A two-electron CdSe quantum dot in a magnetic field

Two electrons move in a continuous plane with ħω₀ = 0.5 meV of parabolic confinement and a perpendicular field of 0.1 T. CdSe is modelled by one band with m* = 0.13, dielectric constant 9.5 and |g*| = 0.7, taking 1 hartree = 27211.4 meV and μ_B = 0.057884 meV/T as exact. Is the ground state a singlet or a triplet?

Bounds on ε, on energies and on the fields at which levels change order are rounded outwards (lower ones down, upper ones up). Percentages come from the printed bounds.

In meV, ½ħω_c = 0.057884 × 0.1/0.13 = 0.0445262, ħω = √(0.5² + 0.0445262²) = 0.501979, and the effective hartree is 27211.4 × 0.13/9.5² = 39.1965. So the relative motion is p² + r²/4 + λ/r with λ = √(39.1965/0.501979) = 8.83651. If λ/r raises its lowest level of angular momentum m by ε, the energy is 0.501979(2 + m + ε) − 0.0445262m, less 0.7 × 0.057884 × 0.1 = 0.0040519 for the triplets of odd m. Only m ≥ 0 can win.

In the free state, Bazley gives ε ≥ min(λ/⟨r⟩, 2), and first order ε ≤ λ⟨r⟩/(2m + 1). The tangent 1/r ≥ 3/2a − r²/2a³ leaves an oscillator.
m | ⟨r⟩ | Bazley | a | tangent | first order
0 | √(π/2) | 2.000 | 2.7 | 4.9092 + 1(√0.1021 − 1), so 4.228 | 11.075
1 | (3/2)√(π/2) | 2.000 | 2.9 | 4.5706 + 2(√0.2754 − 1), so 3.620 | 5.538
2 | (15/8)√(π/2) | 2.000 | 3.1 | 4.2757 + 3(√0.4068 − 1), so 3.189 | 4.154

Now let f be that state times n powers of r. Rayleigh–Ritz gives upper bounds, and the inner projection λ/r ≥ λ|g⟩⟨g|r|g⟩⁻¹⟨g|, on the functions g = (free Hamiltonian − energy)f, gives lower ones.
m | at λ = 0 | simple bounds | n = 8
0 | 1.004 | [3.126, 6.564] | [3.48636, 3.48637]
1 | 1.457 | [3.274, 4.238] | [3.51687, 3.51688]
2 | 1.919 | [3.519, 4.005] | [3.68631, 3.68632]
The tangent at a = 3.3 puts m = 3 above 3.812 even with the Zeeman term, and rises by about 0.31 for each further m. So the ground state is the m = 0 singlet, with the m = 1 triplet 0.03050 to 0.03052 meV higher. Of the listed m, the simple bounds would leave m = 0, 1 and 2 open.

The first five m have these energies at other fields, where a higher m may lie lower.
B (T) | ħω | λ | m = 0 | m = 1 | m = 2 | m = 3 | m = 4
0 | √(0.25 + 0²) = 0.5000 | 8.854 | [3.475, 3.476] | [3.554, 3.555] | [3.763, 3.764] | [4.057, 4.058] | [4.405, 4.406]
0.025 | √(0.25 + 0.01113²) = 0.5001 | 8.853 | [3.476, 3.477] | [3.543, 3.544] | [3.741, 3.742] | [4.024, 4.025] | [4.362, 4.363]
0.05 | √(0.25 + 0.02226²) = 0.5005 | 8.850 | [3.478, 3.479] | [3.533, 3.534] | [3.721, 3.722] | [3.992, 3.993] | [4.320, 4.321]
0.15 | √(0.25 + 0.06679²) = 0.5044 | 8.815 | [3.499, 3.500] | [3.506, 3.507] | [3.656, 3.657] | [3.881, 3.882] | [4.172, 4.173]
0.2 | √(0.25 + 0.08905²) = 0.5079 | 8.785 | [3.517, 3.518] | [3.500, 3.501] | [3.632, 3.633] | [3.835, 3.836] | [4.108, 4.109]
0.3 | √(0.25 + 0.1336²) = 0.5175 | 8.703 | [3.567, 3.568] | [3.504, 3.505] | [3.601, 3.602] | [3.762, 3.763] | [4.002, 4.003]

These selected pairs of levels provably change order:
m | n | between (T) | width/upper end | time
0 and 1 | 2 | not resolved | – | –
0 and 1 | 3 | not resolved | – | –
0 and 1 | 4 | 0.1589 and 0.1675 | 5.1% | 0.28 s
0 and 1 | 6 | 0.16428 and 0.16429 | 0.0061% | 0.18 s
1 and 3 | 8 | 0.68657 and 0.68658 | 0.0015% | 0.24 s
1 and 2 | 8 | 0.60742 and 0.60743 | 0.0016% | 0.25 s